The order of the low levels of BeLiHe⁷⁺ (line, R = 0.8 bohr)

Two electrons move in the continuum around fixed nuclei: Li, Be and He lie on a line in that order, with spacing R, where R = 0.8. In atomic units Ĥ = h₁ + h₂ + 1/r₁₂, with h = −∇²/2 − 3/r_Li − 4/r_Be − 2/r_He. Energies omit the nuclear repulsion, 8/0.8 + 12/0.8 + 6/1.6 = 28.75. The point group is C∞v, of whose rotations about the z axis only multiples of 45° are used to sort the states. Levels are numbered 1¹Σ⁺, 2¹Σ⁺, … in each sector. How much of their order can be proved?

Bounds are rounded outwards (lower ones down, upper ones up). Gaps come from the printed numbers.

The states of h below −1.96 are counted by the eigenvalues above 1 of its Birman–Schwinger kernel. Expanding that in 1950 Sturmians, with a bound on the rest, shows that eigenvalue number 31 is at most 0.977, so there are only 30: 10×σ + 6×π + 3×δ + φ. Gaussian orbitals |i⟩ approximate those, and 5×σ + 3×π + δ more allow for correlation. Bounds on their residuals prove h ≥ Σ eᵢ|i⟩⟨i| − 1.96(1 − P), where P projects on all 43. These are the main ones used below, with their radius about the centre of charge, their mean inverse distance from each kind of centre (which shows where they sit) and their e:

orbital | √⟨r²⟩ | ⟨1/r_Li⟩ | ⟨1/r_Be⟩ | ⟨1/r_He⟩ | e
1σ | 0.447 | 1.44 | 3.88 | 1.21 | −14.386
2σ | 0.813 | 2.91 | 1.56 | 0.96 | −9.931
3σ | 1.03 | 0.96 | 1.57 | 2.26 | −7.334
1π | 0.936 | 1.06 | 1.38 | 0.91 | −6.545
4σ | 1.3 | 1.01 | 1.03 | 0.87 | −4.996
2π | 1.4 | 0.92 | 0.89 | 0.87 | −4.369
5σ | 1.7 | 1.02 | 0.85 | 0.62 | −4.169

Without repulsion a configuration has its bare energy, the sum of its e. A state with an electron outside P is only known to lie above −14.386 − 1.96 = −16.346, a ceiling on every bound from these orbitals. Bazley's projection restores part of the repulsion: by Cauchy–Schwarz, 1/r₁₂ is at least the operator that is (Q r₁₂ Q)⁻¹ on a set Q of configurations and 0 elsewhere, so that replacement lowers every level. Here Q holds all 1849 products, and the true Ĥ in the same space gives upper bounds (42 s). Each gap is relative to the level's distance below the one-electron ion at −14.382.

level | leading configuration (uncertified) | its bare energy | lower | upper | gap
1¹Σ⁺ | (1σ)² 98% | −14.386 − 14.386 = −28.772 | −26.665 | −26.497 | 1.4%
1³Σ⁺ | 1σ 2σ over 99% | −14.386 − 9.931 = −24.317 | −23.171 | −23.144 | 0.31%
2¹Σ⁺ | 1σ 2σ 97% | −14.386 − 9.931 = −24.317 | −22.771 | −22.671 | 1.2%
2³Σ⁺ | 1σ 3σ over 99% | −14.386 − 7.334 = −21.720 | −20.663 | −20.642 | 0.34%
3¹Σ⁺ | 1σ 3σ 96% | −14.386 − 7.334 = −21.720 | −20.430 | −20.335 | 1.6%
1³Π | 1σ 1π 99% | −14.386 − 6.545 = −20.931 | −19.819 | −19.797 | 0.41%
1¹Π | 1σ 1π 97% | −14.386 − 6.545 = −20.931 | −19.653 | −19.597 | 1.1%
4¹Σ⁺ | 1σ 4σ 82% | −14.386 − 4.996 = −19.382 | −18.523 | −18.489 | 0.83%
3³Σ⁺ | 1σ 4σ 98% | −14.386 − 4.996 = −19.382 | −18.511 | −18.493 | 0.44%
5¹Σ⁺ | (2σ)² 79% | −9.931 − 9.931 = −19.862 | −18.268 | −18.148 | 3.2%
2³Π | 1σ 2π 98% | −14.386 − 4.369 = −18.755 | −17.935 | −17.912 | 0.65%
2¹Π | 1σ 2π 97% | −14.386 − 4.369 = −18.755 | −17.924 | −17.895 | 0.83%
4³Σ⁺ | 1σ 5σ 97% | −14.386 − 4.169 = −18.555 | −17.849 | −17.830 | 0.55%

The same calculation puts every other level at −17.789 or above, so exactly 5·1 + 2·2 + 4·3 + 2·6 = 33 states lie lower, counting each level's spin and spatial degeneracy. The proved order is 1¹Σ⁺ < 1³Σ⁺ < 2¹Σ⁺ < 2³Σ⁺ < 3¹Σ⁺ < 1³Π < 1¹Π < {4¹Σ⁺, 3³Σ⁺} < 5¹Σ⁺ < {2³Π, 2¹Π} < 4³Σ⁺, with overlapping enclosures in braces. Repulsion puts 3³Σ⁺ below 5¹Σ⁺, although 1σ 4σ starts 0.480 above (2σ)².

Separate Temple–Lehmann bounds with correlated Gaussians narrow 1¹Σ⁺ to [−26.5057975, −26.5057133], 1³Σ⁺ to [−23.146192, −23.145982], 2¹Σ⁺ to [−22.67783, −22.67743], 3¹Σ⁺ to [−20.3459, −20.3444] and 1³Π to [−19.800643, −19.799717].

Where one configuration makes up at least half of both a triplet and a singlet of the same symmetry, the best of these enclosures test Hund's rule. The means are those of the pure configuration in each spin:

configuration | levels | ⟨r₁₂⟩ | ⟨1/r₁₂⟩ | singlet − triplet | lower level
1σ 2σ | 1³Σ⁺, 2¹Σ⁺ | 0.966, 0.781 | 1.18, 1.70 | [0.468152, 0.468762] | triplet
1σ 3σ | 2³Σ⁺, 3¹Σ⁺ | 1.05, 0.999 | 1.10, 1.44 | [0.2961, 0.3186] | triplet
1σ 1π | 1³Π, 1¹Π | 1.01, 0.909 | 1.17, 1.43 | [0.146717, 0.203643] | triplet
1σ 4σ | 3³Σ⁺, 4¹Σ⁺ | 1.27, 1.26 | 0.916, 1.00 | [−0.030, 0.022] | undecided
1σ 2π | 2³Π, 2¹Π | 1.34, 1.33 | 0.871, 0.906 | [−0.012, 0.040] | undecided